Onsager's bound for 19 ions in a round harmonic trap

19 classical point ions move in three dimensions: 15 of kind A (charge q = 1, stiffness s = 1) and 4 of kind B (charge q = 2, stiffness s = 8). A pair at distance r has the energy qq′/r, and the trap gives each particle qsρ²/2, where ρ is its distance from the centre. A charge 10 of the same sign is fixed at the centre. Enclose the lowest energy E₀.

Bounds are rounded outwards (lower ones down, upper ones up). Percentage gaps come from the printed bounds.

Onsager's idea is to smear each charge over a ball of radius a. By Newton's theorem that can only lower the repulsions, and it adds the self-energy 3q²/(5a). The result is a charged fluid, whose energy is convex in its density, so it can't lie below the fluid's equilibrium.

The fluid. A layer that encloses the charge y balances at ρ³ = y/s, and adds (3/2)(sy²)^(1/3) per unit charge, whose integral is 0.9(sy⁵)^(1/3). Stiffer kinds lie inside, with empty gaps between them.
kind | y | ρ | energy
B | 10 to 18 | 1.077 to 1.31 | 139.0
A | 18 to 33 | 2.621 to 3.208 | 194.3
The total is 333.3.

Smearing also raises a particle's trap energy by (3/10)qsa². The two costs are least at a³ = q/s, when the ball has the fluid's density, and then total 0.9q²/a. The table uses the unrounded a.
kind | a | cost each | cost in all
A | 1 | 0.9 | 13.5
B | 0.63 | 5.71464 | 22.9
Subtracting 36.4 gives E₀ ≥ 296.9.

The best of 300 numerical descents gives 296.9 ≤ E₀ ≤ 308.5. Its particles lie at these ρ:
kind | fluid | crystal | 2a | median distance to the nearest particle of any kind
A | 2.62–3.21 | 15 at 2.84–2.86 | 2.00 | 2.13
B | 1.08–1.31 | 4 at 1.14 | 1.26 | 1.86

No two balls overlap in it, so the whole gap is the smeared crystal's energy above the fluid's. Relative to the correlation energy, 24.80, by which the crystal undercuts the 333.3 of the fluid, the gap is 47%. Other shapes, each at its best size, do no better:
smearing | lower bound | gap
hollow spheres | 295.1 | 54%
Gaussian clouds | 295.6 | 52%
balls of one radius, 0.732 | 295.1 | 54%

By the virial theorem the trap holds a third of E₀, so in any ground state its energy is between 98.9 and 102.9.